Ground-state bootstrap of a chain of double wells

On the whole of ℝ⁴, with ħ = 1, H = p_x² + 0.5p_y² + 0.5p_z² + 0.5p_w² + V and
  V = −(x² + y² + z² + w²) + (x⁴ + y⁴ + z⁴ + w⁴) + [(x − y)² + (y − z)² + (z − w)²].
Bound the ground energy E₀ on both sides.

Bounds, including derived ones, are rounded outwards (lower ones down, upper ones up). Widths, growth factors and percentages come from the printed numbers, and keep two significant digits.

Expanded, V = x⁴ + y⁴ + z⁴ + w⁴ − 2xy + y² − 2yz + z² − 2zw. The ground state is invariant under (x, y, z, w) → (−x, −y, −z, −w). The partial derivatives of V are
  V_x = 4x³ − 2y
  V_y = 4y³ − 2x + 2y − 2z
  V_z = 4z³ − 2y + 2z − 2w
  V_w = 4w³ − 2z
Stationarity, ⟨[H, O]⟩ = 0, gives
  O = xp_x: ⟨p_x²⟩ = 2⟨x⁴⟩ − ⟨xy⟩
  O = yp_y: ⟨p_y²⟩ = 4⟨y⁴⟩ − 2⟨xy⟩ + 2⟨y²⟩ − 2⟨yz⟩
  O = zp_z: ⟨p_z²⟩ = 4⟨z⁴⟩ − 2⟨yz⟩ + 2⟨z²⟩ − 2⟨zw⟩
  O = wp_w: ⟨p_w²⟩ = 4⟨w⁴⟩ − 2⟨zw⟩
  O = 0.5xp_y − yp_x: −4⟨x³y⟩ + 2⟨xy³⟩ − ⟨x²⟩ + ⟨xy⟩ − ⟨xz⟩ + 2⟨y²⟩ = 0
  O = 0.5xp_z − zp_x: −4⟨x³z⟩ + 2⟨xz³⟩ − ⟨xy⟩ + ⟨xz⟩ − ⟨xw⟩ + 2⟨yz⟩ = 0
So E₀ = ⟨ε⟩, with ε = 3x⁴ + 3y⁴ + 3z⁴ + 3w⁴ − 4xy + 2y² − 4yz + 2z² − 4zw.

Every state has ⟨O†O⟩ ≥ 0, and the ground state also has ⟨O†[H, O]⟩ ≥ 0, as O cannot lower its energy. For O = ∂_x + W, with a polynomial W, these are ⟨P⟩ ≥ 0 and ⟨N⟩ ≥ 0, where
  P = 0.5xV_x + W² − W_x, N = ½V_xx − 2WV_x + W_x² + 0.5W_y² + 0.5W_z² + 0.5W_w², and likewise in the other variables, with their own ⟨p²⟩ from above as the first term of P.

From below:
  O = ∂_x + 1.1x − 0.5y − 0.1z: P₁ = 2x⁴ + 1.21x² − 2.1xy − 0.22xz + 0.25y² + 0.1yz + 0.01z² − 1.1
  O = ∂_y − 0.5x + 1.7y − 0.6z − 0.2w: P₂ = 4y⁴ + 0.25x² − 3.7xy + 0.6xz + 0.2xw + 4.89y² − 4.04yz − 0.68yw + 0.36z² + 0.24zw + 0.04w² − 1.7
  O = ∂_z − 0.1x − 0.6y + 1.8z − 0.7w: P₃ = 4z⁴ + 0.01x² + 0.12xy − 0.36xz + 0.14xw + 0.36y² − 4.16yz + 0.84yw + 5.24z² − 4.52zw + 0.49w² − 1.8
  O = ∂_w − 0.2y − 0.7z + 1.3w: P₄ = 4w⁴ + 0.04y² + 0.28yz − 0.52yw + 0.49z² − 3.82zw + 1.69w² − 1.3
  ε − P₁ − 0.5P₂ − 0.5P₃ − 0.5P₄ = x⁴ + y⁴ + z⁴ + w⁴ − 1.34x² − 0.11xy + 0.1xz − 0.17xw − 0.895y² − 0.14yz + 0.18yw − 1.055z² + 0.05zw − 1.11w² + 3.5
This is 1.9 plus a sum of squares, whose exact Gram matrix has size 11.
Hence E₀ ≥ 1.9.

From above:
  O = ∂_x + 2.3x − 0.1y − 0.1z: N₅ = −18.4x⁴ + 0.8x³y + 0.8x³z + 6x² + 9.2xy − 0.4y² − 0.4yz + 5.3
  O = ∂_y − 0.1x + 3y − 0.1z − 0.1w: N₆ = 0.8xy³ − 24y⁴ + 0.8y³z + 0.8y³w − 0.4x² + 12.4xy − 0.8xz − 0.4xw − 6y² + 12.4yz + 0.4yw − 0.4z² − 0.4zw + 5.52
  O = ∂_z − 0.1x − 0.1y + 3z − 0.1w: N₇ = 0.8xz³ + 0.8yz³ − 24z⁴ + 0.8z³w − 0.4xy + 0.4xz − 0.4xw − 0.4y² + 12.4yz − 0.8yw − 6z² + 12.4zw − 0.4w² + 5.52
  O = ∂_w − 0.1y − 0.1z + 2.9w: N₈ = 0.8yw³ + 0.8zw³ − 23.2w⁴ − 0.4yz − 0.4z² + 11.6zw + 6w² + 4.215
  −ε − 0.21N₅ − 0.16N₆ − 0.17N₇ − 0.17N₈ = 0.864x⁴ − 0.168x³y − 0.168x³z − 0.128xy³ − 0.136xz³ + 0.84y⁴ − 0.128y³z − 0.128y³w − 0.136yz³ − 0.136yw³ + 1.08z⁴ − 0.136z³w − 0.136zw³ + 0.944w⁴ − 1.196x² + 0.152xy + 0.06xz + 0.132xw − 0.888y² + 0.06yz + 0.072yw − 0.848z² − 0.016zw − 0.952w² − 3.65115
This is −5 plus a sum of squares, whose exact Gram matrix has size 11.
Hence E₀ ≤ 5.

Give weight 1 to x, y, z and w and weight 2 to each momentum. Both conditions, for all O up to a total weight, and stationarity, for products of two such O, form a semidefinite program in the moments. Its least and greatest ⟨H⟩ bound E₀, and its duals are checked exactly. The width between the bounds is relative to the zero-point energy, E₀ − min V ≈ 4.36.

constraints | free moments | lower | upper | width | seconds
⟨V⟩ with position moments only | 45 | −1.0001 | none | — | 0.06
weight 2, without ⟨O†[H, O]⟩ ≥ 0 | 39 | 2.25 | none | — | 0.08
weight 2 (19 operators) | 39 | 2.25 | 4.72 | 0.57 | 0.1
weight 3 (55 operators) | 143 | 3.349 | 3.50 | 0.035 | 3

Trial states give E₀ ≤ 3.59 (Hartree product) and E₀ ≤ 3.362 (15 oscillator states a variable). The bootstrap's upper bound passes the first at weight 3.

With constraints left out at weight 3, each bound's distance from the opposite end of the best interval, [3.349, 3.362], grows by the factor in brackets:

restriction | lower | upper
momenta appear in no product | 3.336 (×2.0) | 4.40 (×7.0)
no O above weight 2 mixes variables | 3.336 (×2.0) | 3.58 (×1.5)
no O above weight 2 mixes three variables | 3.349 (×1.0) | 3.51 (×1.1)
⟨O†O⟩ only without momenta | 1.05 (×180) | 4.46 (×7.4)
⟨O†[H, O]⟩ ≥ 0 only to weight 2, stationarity kept | 2.25 (×86) | 4.72 (×9.1)

The same constraints bound other means. The further columns are uncertified.

mean of | certified at weight 3 | a loose optimum at weight 2, without ⟨O†[H, O]⟩ ≥ 0 | Hartree product state
x² | [0.365, 0.404] | 0.64 | 0.36
y² | [0.262, 0.298] | 0.50 | 0.23
z² | [0.263, 0.302] | 0.50 | 0.23
w² | [0.297, 0.341] | 0.56 | 0.29
xy | [0.070, 0.108] | 0.28 | 0 within 10⁻⁴
zw | [0.073, 0.116] | 0.30 | 0 within 10⁻⁴
yw | [0.018, 0.065] | 0.21 | 0 within 10⁻⁴
x⁴ | [0.393, 0.428] | 0.41 | 0.35
p_x² | [0.710, 0.751] | 0.53 | 0.71

The covariance of x and y is in [0.070, 0.108], so they are correlated. A Gaussian with variances 0.35, 0.23, 0.23 and 0.28 gives E₀ ≤ 3.628, above the best upper bound by 6.1% of the zero-point energy. The harmonic approximation min V + ½Σω, with min V ≈ −1 and ω ≈ 2.06, 2.51, 3.13, 3.69, gives 4.695, which is provably too high.